The Neumann gap of a polyomino of 17 squares

· · · · A · ·
· · · · B · ·
· · C · D E ·
· · F G H I J
· · · K L · ·
M N O P · · ·
· · · Q · · ·

With ∂ψ/∂n = 0 on the boundary of these 17 unit squares, the continuum −∇² has λ₁ = 0. Bound λ₂. Does the Payne–Weinberger bound for convex regions survive?

Bounds are rounded outwards (lower ones down, upper ones up). Widths and ratios come from the printed bounds.

Let m be the mean of ψ on a square. Over adjacent pairs, Σ(m − m′)² ≤ ∫|∇ψ|², and the variance within the squares is at most ∫|∇ψ|²/π². Adding the variances between and within them gives 1/λ₂ ≤ 1/a + 1/π², where a is the gap of the squares' graph Laplacian.

Dropping EI and HL leaves a tree. Join every pair of squares by its path. By Cauchy–Schwarz, 17/a is at most the largest total length of the paths through one link.

link | smaller side | sizes | each side's summed distances to it | total length
GK | KLMNOPQ | 7, 10 | 13, 21 | 7×10 + 10×13 + 7×21 = 347
GH | ABDEHIJ | 7, 10 | 11, 23 | 7×10 + 10×11 + 7×23 = 341
KP | MNOPQ | 5, 12 | 7, 32 | 5×12 + 12×7 + 5×32 = 304
DH | ABDE | 4, 13 | 4, 36 | 4×13 + 13×4 + 4×36 = 248
OP | MNO | 3, 14 | 3, 45 | 3×14 + 14×3 + 3×45 = 219
NO | MN | 2, 15 | 1, 59 | 2×15 + 15×1 + 2×59 = 163
BD | AB | 2, 15 | 1, 50 | 2×15 + 15×1 + 2×50 = 145
HI | IJ | 2, 15 | 1, 41 | 2×15 + 15×1 + 2×41 = 127
FG | CF | 2, 15 | 1, 38 | 2×15 + 15×1 + 2×38 = 121
MN | M | 1, 16 | 0, 74 | 16 + 74 = 90
AB | A | 1, 16 | 0, 65 | 16 + 65 = 81
IJ | J | 1, 16 | 0, 56 | 16 + 56 = 72
CF | C | 1, 16 | 0, 53 | 16 + 53 = 69
DE | E | 1, 16 | 0, 52 | 16 + 52 = 68
PQ | Q | 1, 16 | 0, 50 | 16 + 50 = 66
KL | L | 1, 16 | 0, 43 | 16 + 43 = 59

So a ≥ 17/347 and λ₂ ≥ 0.0487. The full Laplacian has the diagonal (1, 2, 1, 3, 2, 2, 3, 4, 3, 1, 3, 2, 1, 2, 2, 3, 1). With 0.102 taken off it, the pivots are 0.898, 0.784, 0.898, 1.62, 1.28, 0.784, 1.62, 2.37, 1.19, 0.060, 0.253, −76.4, 0.898, 0.784, 0.623, 1.11, 0.00089. Only L's is negative, so a > 0.102 and λ₂ ≥ 0.100. From above, try a bilinear ψ with these corner values:

  ·   ·   ·   · −15 −15   ·   ·
  ·   ·   ·   · −14 −14   ·   ·
  ·   ·  −2  −2 −11 −11 −10   ·
  ·   ·  −2  −2  −6  −8  −9 −10
  ·   ·  −2  −1  −2  −5  −9 −10
 23  21  17   8   3  −1   ·   ·
 23  21  17  11  10   ·   ·   ·
  ·   ·   ·  11  11   ·   ·   ·

Summed from A to Q, ∫|∇ψ|² = (6 + 54 + 0 + 106 + 28 + 4 + 84 + 112 + 60 + 6 + 364 + 196 + 24 + 96 + 360 + 220 + 4)/6 = 862/3, ∫ψ² = (7572 + 5652 + 144 + 2968 + 3262 + 112 + 312 + 1048 + 2190 + 3252 + 322 + 154 + 17436 + 13044 + 6498 + 2410 + 4162)/36 = 35269/18 and ∫ψ = −3/4. Without its mean, ψ gives λ₂ ≤ 0.147. On triangles of diameter h, Crouzeix–Raviart elements with Liu's correction, and conforming linear ones, give these lower and upper bounds:

h | edges | lower | upper | width/upper | time
1 | 118 | 0.114 | 0.148 | 23% | 9 ms
1/2 | 440 | 0.123 | 0.137 | 10% | 20 ms
1/4 | 1696 | 0.1267 | 0.1321 | 4.1% | 40 ms
1/8 | 6656 | 0.1283 | 0.1305 | 1.7% | 0.2 s (also bounding λ₃ to λ₆)

The farthest corners are 5 apart across and 6 in height. For a convex region, Payne and Weinberger would give λ₂ ≥ π²/61 ≥ 0.1617. Here that is false: it is 1.24 times the upper bound 0.1305, and the bilinear trial state already refutes it.